H₄³⁺ as a long rectangle: a lower bound from the local energy of a combination of Slater functions

An electron moves around these fixed nuclei, with positions (x, y, z) in bohr:
  1: charge 1 at (4, 2, 0)
  2: charge 1 at (4, −2, 0)
  3: charge 1 at (−4, 2, 0)
  4: charge 1 at (−4, −2, 0)
E is the ground-state energy. In atomic units, without the constant repulsion between the nuclei, H = −∇²/2 + V, where V is the sum over the nuclei of −(charge)/(distance from the nucleus). Write Δ for ∇².
A variational calculation with many Gaussians gives E ≈ −1.0385 (computed). The task is to prove a lower bound without a basis set.

Terms that are alike share a coefficient, and are written as sums:
  Σ is over all the nuclei
  Σ_K is over the pairs (1, 2) and (3, 4), 4.0 apart
  Σ_L is over the pairs (1, 3) and (2, 4), 8.0 apart
  Σ_M is over the pairs (1, 4) and (2, 3), 8.9 apart
Inside a sum, a is the electron's distance from the first nucleus and b from the second. So |∇a| = 1 and Δa = 2/a, and c = ∇a·∇b is the cosine of the angle between the directions to the two nuclei. Also r² = x² + y² + z².

For a positive function P, which may have cusps but no kink across a surface, the local energy of φ = P is
  W = Hφ/φ = V − ΔP/(2P).
For any state ψ, integration by parts gives ⟨ψ|H − W|ψ⟩ = ∫|∇ψ − ψ∇φ/φ|²/2 ≥ 0, so E ≥ inf W (Barta's inequality). If P is a linear combination of fixed functions, W ≥ a given bound is one linear constraint on the coefficients for each point, so the best bound comes from linear programs, and needs no integrals. Only a few constraints are active. Adding a multiple of f to P changes W at the rate ((V − W)f − Δf/2)/P. The sum of these rates, weighted by the active constraints' Lagrange multipliers, is the rate at which the best bound starts to change, so it gives the coefficient's sign. The exception is an f that outgrows P far away, as a negative coefficient would then make P negative. Limits are for ε → 0⁺. Where W diverges, the constraint is that its leading coefficient is not negative, and the rates are those of that coefficient. The rates use the printed coefficients. Multipliers and optimized values are only computed. The multipliers add up to 1, apart from those where W diverges, and negligible ones are left out. “Proved” means that P > 0 and W ≥ the bound were verified for all configurations by interval arithmetic on boxes, with 1/r as a coordinate far away, and with each pole bounded through its coefficient. Proved bounds are rounded down, and the gaps and their percentages come from the bounds and E as printed.

Far away, W tends to −k²/2 if P falls off as exp(−kr), so the bound can only approach E if k ≤ √(−2E) ≈ 1.44. Start with equal orbitals on all the nuclei, P = Σ(exp(−1.2a)). At a nucleus, W has a pole with coefficient 1.2/P minus the charge. For one nucleus of each kind:
  nucleus 1: P ≈ 1.008, coefficient 0.190
No pole is negative, and E ≥ −1.37 is proved, which leaves a gap of 0.33 to the computed E. W is lowest at (3.7, 0, 0), 2.0 from nuclei 1 and 2, which is constraint (1).

Each new term comes from a scan of simple ones, with exponents and constants sized from the variational calculation. Every candidate in turn is added, with all the coefficients roughly optimized, and is set aside if that fails or makes them very large. One of the rest is picked by how close its bound comes to the computed E, with a penalty for a long formula. The other candidates shown are sampled afterwards, favouring those that gain, but leaving out any that beat it or nearly tie. Pairs of the candidates shown are tried too, though some may be skipped. A pair is kept only if it looks clearly better than those tried that include the term picked and have no tiny coefficient. The search also tries dropping a term that it added earlier. These tries are reported only when they are adopted.

Round 1. About 60 candidates are tried for a term βf, including these:
  f = Σ_K((a − b)² exp(−0.6a − 0.6b)), Δf = Σ_K((4(a − b)/a − 1.2(a − b)²/a − 4(a − b)/b − 1.2(a − b)²/b + 4(1 − c) + 0.72(1 + c)(a − b)²) exp(−0.6a − 0.6b)).
  f = Σ_K((a + b) exp(−0.6a − 0.6b)), Δf = Σ_K((2/a − 1.2(a + b)/a + 2/b − 1.2(a + b)/b − 2.4(1 + c) + 0.72(1 + c)(a + b)) exp(−0.6a − 0.6b)). It outgrows P far away, so β ≥ 0.
  f = Σ_K((a − b) exp(−1.2a) + (b − a) exp(−1.2b)), Δf = Σ_K((2/a − 2/b − 4.8 + 2.4b/a + 1.44a − 1.44b + 2.4c) exp(−1.2a) + (−2/a + 2/b − 4.8 + 2.4a/b − 1.44a + 1.44b + 2.4c) exp(−1.2b)).
  f = Σ_M((a + b) exp(−0.6a − 0.6b)), Δf = Σ_M((2/a − 1.2(a + b)/a + 2/b − 1.2(a + b)/b − 2.4(1 + c) + 0.72(1 + c)(a + b)) exp(−0.6a − 0.6b)). It outgrows P far away, so β ≥ 0.
With all the coefficients optimized again:
  f | rate at (1) | best β | bound
  Σ_K((a − b)² exp(−0.6a − 0.6b)) | −2.0 | −0.28 | −1.27
  Σ_K((a + b) exp(−0.6a − 0.6b)) | 0.95 | 0.54 | −1.14
  Σ_K((a − b) exp(−1.2a) + (b − a) exp(−1.2b)) | 2.3 | 0.10 | −1.30
  Σ_M((a + b) exp(−0.6a − 0.6b)) | 0.083 | 6.3 | −1.23
Keep Σ_K((a + b) exp(−0.6a − 0.6b)), so that P = Σ(exp(−1.2a)) + β Σ_K((a + b) exp(−0.6a − 0.6b)).
With β = 0.5, E ≥ −1.146 is proved, which leaves a gap of 0.11.
At the optimum, the active constraint is:
  (1) (3.84, 1.08, 0), 0.93 from nucleus 1: multiplier 1

Round 2. About 60 candidates are tried for a term γf, including these:
  f = Σ_K((a − b) exp(−1.2a) + (b − a) exp(−1.2b)).
  f = Σ_L((a² − b²) exp(−2a) + (b² − a²) exp(−2b)), Δf = Σ_L((−12a + 4b²/a + 4a² − 4b² + 8bc) exp(−2a) + (4a²/b − 12b − 4a² + 8ac + 4b²) exp(−2b)).
  f = Σ_M(b exp(−1.2a) + a exp(−1.2b)), Δf = Σ_M((2/b − 2.4b/a + 1.44b − 2.4c) exp(−1.2a) + (2/a − 2.4a/b + 1.44a − 2.4c) exp(−1.2b)).
  f = Σ_M(exp(−0.6a − 0.6b)/(a + b)), Δf = Σ_M((−1.2/(a(a + b)) − 1.2/(b(a + b)) + 0.72(1 + c)/(a + b) − 2/(a(a + b)²) − 2/(b(a + b)²) + 2.4(1 + c)/(a + b)² + 4(1 + c)/(a + b)³) exp(−0.6a − 0.6b)).
  f = Σ_L(exp(−a − b)), Δf = Σ_L((−2/a − 2/b + 2 + 2c) exp(−a − b)).
  f = Σ(a² exp(−1.2a)), Δf = Σ((6 − 7.2a + 1.44a²) exp(−1.2a)). It outgrows P far away, so on its own it needs γ ≥ 0.
  f = Σ_K(exp(−0.6a − 0.6b)/(a + b)), Δf = Σ_K((−1.2/(a(a + b)) − 1.2/(b(a + b)) + 0.72(1 + c)/(a + b) − 2/(a(a + b)²) − 2/(b(a + b)²) + 2.4(1 + c)/(a + b)² + 4(1 + c)/(a + b)³) exp(−0.6a − 0.6b)).
With all the coefficients optimized again:
  f | rate at (1) | best γ | bound
  Σ_K((a − b) exp(−1.2a) + (b − a) exp(−1.2b)) | 0.97 | 0.031 | −1.126
  Σ_L((a² − b²) exp(−2a) + (b² − a²) exp(−2b)) | 8.4 | 0.0011 | −1.136
  Σ_M(b exp(−1.2a) + a exp(−1.2b)) | −0.42 | −0.051 | −1.118
  Σ_M(exp(−0.6a − 0.6b)/(a + b)) | −0.000066 | no gain (meaning under about 1% of what is left to gain)
  Σ_L(exp(−a − b)) | −0.000093 | no gain
  Σ(a² exp(−1.2a)) | −0.60 | no gain
  Σ_K(exp(−0.6a − 0.6b)/(a + b)) | 0.028 | 1.9 | −1.127
Some of their pairs, including the one that looked best, as γf + δg:
  f | g | best γ, δ | bound
  Σ(a² exp(−1.2a)) | Σ_K(exp(−0.6a − 0.6b)/(a + b)) | 0.023, 2.4 | −1.121
  Σ_K((a − b) exp(−1.2a) + (b − a) exp(−1.2b)) | Σ_M(b exp(−1.2a) + a exp(−1.2b)) | 0.0068, −0.043 | −1.117
  Σ_M(exp(−0.6a − 0.6b)/(a + b)) | Σ_K(exp(−0.6a − 0.6b)/(a + b)) | 77, 3.2 | −1.087
  Σ_M(b exp(−1.2a) + a exp(−1.2b)) | Σ_K(exp(−0.6a − 0.6b)/(a + b)) | −0.046, 0.24 | −1.118
Keep Σ_M(exp(−0.6a − 0.6b)/(a + b)) and Σ_K(exp(−0.6a − 0.6b)/(a + b)), so that P = Σ(exp(−1.2a)) + β Σ_K((a + b) exp(−0.6a − 0.6b)) + γ Σ_M(exp(−0.6a − 0.6b)/(a + b)) + δ Σ_K(exp(−0.6a − 0.6b)/(a + b)).
With δ = 3, γ = 80 and β = 0.4, E ≥ −1.088 is proved, which leaves a gap of 0.050.
At the optimum, the active constraint is:
  (1) (3.49, 1.58, 0.81), 1.0 from nucleus 1: multiplier 1

Round 3. About 60 candidates are tried for a term ηf, including these:
  f = Σ_M((a − b) exp(−1.2a) + (b − a) exp(−1.2b)), Δf = Σ_M((2/a − 2/b − 4.8 + 2.4b/a + 1.44a − 1.44b + 2.4c) exp(−1.2a) + (−2/a + 2/b − 4.8 + 2.4a/b − 1.44a + 1.44b + 2.4c) exp(−1.2b)).
  f = exp(−2√(5 + r²)), Δf = (4r²/(5 + r²) + 2r²/((5 + r²)√(5 + r²)) − 6/√(5 + r²)) exp(−2√(5 + r²)).
  f = Σ_K((a² − b²) exp(−2a) + (b² − a²) exp(−2b)), Δf = Σ_K((−12a + 4b²/a + 4a² − 4b² + 8bc) exp(−2a) + (4a²/b − 12b − 4a² + 8ac + 4b²) exp(−2b)).
  f = Σ_M(exp(−0.96a − 0.24b) + exp(−0.24a − 0.96b)), Δf = Σ_M((−1.92/a − 0.48/b + 0.0576(17 + 8c)) exp(−0.96a − 0.24b) + (−0.48/a − 1.92/b + 0.0576(17 + 8c)) exp(−0.24a − 0.96b)).
  f = Σ_K(exp(−0.96a − 0.24b) + exp(−0.24a − 0.96b)), Δf = Σ_K((−1.92/a − 0.48/b + 0.0576(17 + 8c)) exp(−0.96a − 0.24b) + (−0.48/a − 1.92/b + 0.0576(17 + 8c)) exp(−0.24a − 0.96b)).
With all the coefficients optimized again:
  f | rate at (1) | best η | bound
  Σ_M((a − b) exp(−1.2a) + (b − a) exp(−1.2b)) | 0.54 | 0.026 | −1.070
  exp(−2√(5 + r²)) | −0.00035 | −2.1 | −1.086
  Σ_K((a² − b²) exp(−2a) + (b² − a²) exp(−2b)) | 3.2 | 0.0047 | −1.073
  Σ_M(exp(−0.96a − 0.24b) + exp(−0.24a − 0.96b)) | 0.013 | 1.6 | −1.069
  Σ_K(exp(−0.96a − 0.24b) + exp(−0.24a − 0.96b)) | 0.026 | 0.64 | −1.074
Keep Σ_M(exp(−0.96a − 0.24b) + exp(−0.24a − 0.96b)), so that P = Σ(exp(−1.2a)) + β Σ_K((a + b) exp(−0.6a − 0.6b)) + γ Σ_M(exp(−0.6a − 0.6b)/(a + b)) + δ Σ_K(exp(−0.6a − 0.6b)/(a + b)) + η Σ_M(exp(−0.96a − 0.24b) + exp(−0.24a − 0.96b)).
With η = 1.6, δ = 4, γ = 4 and β = 0.37, E ≥ −1.07 is proved, which leaves a gap of 0.032.
At the optimum, the active constraints are:
  (1) (4.29, 1.59, 0.91), 1.0 from nucleus 1: multiplier 0.93
  (2) (0, 2.7, 0), 4.1 from nuclei 1 and 3: multiplier 0.07

Round 4. So far k = 1.2. Try other values in P = Σ(exp(−ka)) + β Σ_K((a + b) exp(−0.5ka − 0.5kb)) + γ Σ_M(exp(−0.5ka − 0.5kb)/(a + b)) + δ Σ_K(exp(−0.5ka − 0.5kb)/(a + b)) + η Σ_M(exp(−0.8ka − 0.2kb) + exp(−0.2ka − 0.8kb)), optimizing the coefficients for each:
  k = 1: −1.129
  k = 1.1: −1.072
  k = 1.2: −1.069
  k = 1.3: −1.090
  k = 1.4: −1.151
So k stays at 1.2.

Round 5. About 55 candidates are tried for a term ζf, including these:
  f = Σ_K(exp(−0.96a − 0.24b) + exp(−0.24a − 0.96b)).
  f = Σ_M(ab exp(−a − b)), Δf = Σ_M((2a/b + 2b/a − 4a − 4b + 2c + 2ab − 2ac − 2bc + 2abc) exp(−a − b)).
  f = Σ_L((a² − b²) exp(−4a) + (b² − a²) exp(−4b)), Δf = Σ_L((−24a + 8b²/a + 16a² − 16b² + 16bc) exp(−4a) + (8a²/b − 24b − 16a² + 16ac + 16b²) exp(−4b)).
  f = Σ_M(exp(−0.6a − 1.2b) + exp(−1.2a − 0.6b)), Δf = Σ_M((−1.2/a − 2.4/b + 1.8 + 1.44c) exp(−0.6a − 1.2b) + (−2.4/a − 1.2/b + 1.8 + 1.44c) exp(−1.2a − 0.6b)).
With all the coefficients optimized again:
  f | rates at (1), (2) | weighted sum | best ζ | bound
  Σ_K(exp(−0.96a − 0.24b) + exp(−0.24a − 0.96b)) | 0.025, −0.031 | 0.021 | 0.72 | −1.059
  Σ_M(ab exp(−a − b)) | −0.00039, 0.010 | 0.00034 | 2.1 | −1.068
  Σ_L((a² − b²) exp(−4a) + (b² − a²) exp(−4b)) | 8.8, 0.00021 | 8.2 | 0.00040 | −1.066
  Σ_M(exp(−0.6a − 1.2b) + exp(−1.2a − 0.6b)) | −0.00065, 0.00088 | −0.00054 | −1.5 | −1.068
Keep Σ_K(exp(−0.96a − 0.24b) + exp(−0.24a − 0.96b)), so that P = Σ(exp(−1.2a)) + β Σ_K((a + b) exp(−0.6a − 0.6b)) + γ Σ_M(exp(−0.6a − 0.6b)/(a + b)) + δ Σ_K(exp(−0.6a − 0.6b)/(a + b)) + η Σ_M(exp(−0.96a − 0.24b) + exp(−0.24a − 0.96b)) + ζ Σ_K(exp(−0.96a − 0.24b) + exp(−0.24a − 0.96b)).
With ζ = 0.7, η = 1.5, δ = 2, γ = 30 and β = 0.34, E ≥ −1.06 is proved, which leaves a gap of 0.022.
At the optimum, the active constraints are:
  (1) (4.17, 2.32, 0.76), 0.84 from nucleus 1: multiplier 0.58
  (2) (2.97, 0.52, 0), 1.8 from nucleus 1: multiplier 0.4
  (3) (0, 3.5, 0), 4.3 from nuclei 1 and 3: multiplier 0.02

Round 6. About 55 candidates are tried for a term κf, including these:
  f = Σ_K(exp(−1.2b)/(5 + a) + exp(−1.2a)/(5 + b)), Δf = Σ_K((−2.4/(a(5 + b)) + 1.44/(5 + b) − 2/(b(5 + b)²) + 2.4c/(5 + b)² + 2/(5 + b)³) exp(−1.2a) + (−2.4/(b(5 + a)) + 1.44/(5 + a) − 2/(a(5 + a)²) + 2.4c/(5 + a)² + 2/(5 + a)³) exp(−1.2b)).
  f = y² exp(−1.2√(2 + r²))/(2 + r²), Δf = (2/(2 + r²) − 8.4y²/((2 + r²)√(2 + r²)) − 14y²/(2 + r²)² + 1.44r²y²/(2 + r²)² + 6r²y²/((2 + r²)²√(2 + r²)) + 8r²y²/(2 + r²)³) exp(−1.2√(2 + r²)).
  f = y² exp(−1.2√(5 + r²))/(5 + r²), Δf = (2/(5 + r²) − 8.4y²/((5 + r²)√(5 + r²)) − 14y²/(5 + r²)² + 1.44r²y²/(5 + r²)² + 6r²y²/((5 + r²)²√(5 + r²)) + 8r²y²/(5 + r²)³) exp(−1.2√(5 + r²)).
  f = Σ_K(exp(−1.2b)/(2 + a) + exp(−1.2a)/(2 + b)), Δf = Σ_K((−2.4/(a(2 + b)) + 1.44/(2 + b) − 2/(b(2 + b)²) + 2.4c/(2 + b)² + 2/(2 + b)³) exp(−1.2a) + (−2.4/(b(2 + a)) + 1.44/(2 + a) − 2/(a(2 + a)²) + 2.4c/(2 + a)² + 2/(2 + a)³) exp(−1.2b)).
With all the coefficients optimized again:
  f | rates at (1), (2), (3) | weighted sum | best κ | bound
  Σ_K(exp(−1.2b)/(5 + a) + exp(−1.2a)/(5 + b)) | 0.0024, −0.0056, −0.0055 | −0.00096 | −4.6 | −1.0553
  y² exp(−1.2√(2 + r²))/(2 + r²) | −0.00077, −0.0034, 0.053 | −0.00075 | no gain
  y² exp(−1.2√(5 + r²))/(5 + r²) | −0.000437, −0.00153, 0.0456 | 0.000047 | no gain
  Σ_K(exp(−1.2b)/(2 + a) + exp(−1.2a)/(2 + b)) | −0.00013, −0.0048, −0.0084 | −0.0022 | −2.7 | −1.0543
Keep Σ_K(exp(−1.2b)/(2 + a) + exp(−1.2a)/(2 + b)), so that P = Σ(exp(−1.2a)) + β Σ_K((a + b) exp(−0.6a − 0.6b)) + γ Σ_M(exp(−0.6a − 0.6b)/(a + b)) + δ Σ_K(exp(−0.6a − 0.6b)/(a + b)) + η Σ_M(exp(−0.96a − 0.24b) + exp(−0.24a − 0.96b)) + ζ Σ_K(exp(−0.96a − 0.24b) + exp(−0.24a − 0.96b)) + κ Σ_K(exp(−1.2b)/(2 + a) + exp(−1.2a)/(2 + b)).
With κ = −3, ζ = 1.4, η = 0.7, δ = 2.3, γ = 40 and β = 0.091, E ≥ −1.0549 is proved, which leaves a gap of 0.016.

In all, P = Σ(exp(−1.2a)) + 0.091 Σ_K((a + b) exp(−0.6a − 0.6b)) + 40 Σ_M(exp(−0.6a − 0.6b)/(a + b)) + 2.3 Σ_K(exp(−0.6a − 0.6b)/(a + b)) + 0.7 Σ_M(exp(−0.96a − 0.24b) + exp(−0.24a − 0.96b)) + 1.4 Σ_K(exp(−0.96a − 0.24b) + exp(−0.24a − 0.96b)) − 3 Σ_K(exp(−1.2b)/(2 + a) + exp(−1.2a)/(2 + b))
gives E ≥ −1.0549. The gap is 1.6% of the binding energy, −E.